Stability against breakup of K⁺ π⁺ K⁻ π⁻

Four point charges move in continuous three-dimensional space, with H = Σ pᵢ²/2mᵢ + Σᵢ<ⱼ qᵢqⱼ/rᵢⱼ and ħ = 1. Particles 1 to 4 are K⁺, K⁻, π⁺, π⁻, with charges +1, −1, +1, −1 and masses 4.672, 4.672, 1.321, 1.321 in muon masses, so that energies are in muonic hartree. Only Coulomb forces act, and nothing decays. E is the bottom of the spectrum, at zero total momentum. Labels such as 12 name groups of particles. Is there a bound state, and by how much?

All bounds are rounded outwards (lower ones down, upper ones up). Percentages come from the printed numbers and, except the first trial function's, are rounded down.

By the HVZ theorem the continuum starts at the lowest breakup into two fragments. A trial energy proves binding only against lower bounds on those. A fragment with no attraction counts as 0, and a pair with attraction −g/r and ν = 1/mᵢ + 1/mⱼ has −g²/(2ν). Triples are bounded below by a verified local energy (Barta) or by their pairs. Upper bounds come from Gaussians or from their own breakups. Rounded outwards:
12 (K⁺ K⁻): g = 1, ν = 1/4.672 + 1/4.672, energy −1.168
14 (K⁺ π⁻), 23: g = 1, ν = 1/4.672 + 1/1.321, energy [−0.514911, −0.514910]
34 (π⁺ π⁻): g = 1, ν = 1/1.321 + 1/1.321, energy −0.33025
123 (K⁺ K⁻ π⁺), 124: [−1.169600, −1.168000], not shown to be below its pair 12
134 (K⁺ π⁺ π⁻), 234: [−0.515765, −0.514910], not shown to be below its pair 14

The breakups, up to symmetry, are:
fragments | their charges | energy
12 + 34 | 0, 0 | −1.49825
123 + 4 | +1, −1 | [−1.169600, −1.168000]
14 + 23 | 0, 0 | [−1.029822, −1.029820]
134 + 2 | +1, −1 | [−0.515765, −0.514910]
13 + 24 | +2, −2 | 0
The lowest is 12 + 34.

A first trial function is exp(−Σ aᵢⱼrᵢⱼ²), with a₁₂ = 1.5, a₁₄ = a₂₃ = 0.0020, a₃₄ = 0.12 and the rest zero. Its kinetic energy is (3/2)Σaν ≈ (3/2)(1.5 × 0.4281 + 2 × 0.0020 × 0.9710 + 0.12 × 1.514) ≈ 1.242. Each ⟨1/r⟩ is √(8/(πΩ)), where Ω is the pair's resistance in a network of conductances aᵢⱼ: Ω₁₂ = 0.6662, Ω₁₃ = Ω₂₄ = 252.2, Ω₁₄ = Ω₂₃ = 252.2, Ω₃₄ = 8.265. The potential energy is −1.955 + 2 × 0.1005 − 2 × 0.1005 − 0.5551 ≈ −2.510. The total, about −1.268, is 15% short of −1.498250.

Sums of such Gaussians, symmetrized and with every aᵢⱼ locally optimized as a random search adds terms, under a growing cap on their widths, give in ball arithmetic the upper bounds U. Margins are relative, and rounded down.
Gaussians | U | margin below −1.498250 | seconds
1 | −1.2677 | −15.4% | 0.07
3 | −1.4488 | −3.31% | 0.3
8 | −1.4924 | −0.391% | 0.8
20 | −1.497286 | −0.0644% | 1.7
60 | −1.498098 | −0.0102% | 3.4
200 | −1.498179 | −0.00474% | 14
With one Gaussian, this search didn't improve on the function above.

The best U stays 7.1×10⁻⁵ above the fragments' upper bound, with ⟨r₁₃⟩ = 90 in the last trial state. So no binding is found, though these bounds don't exclude it. A separate splitting of H into triples gives E ≥ −1.5527, so the binding energy is at most 0.0545.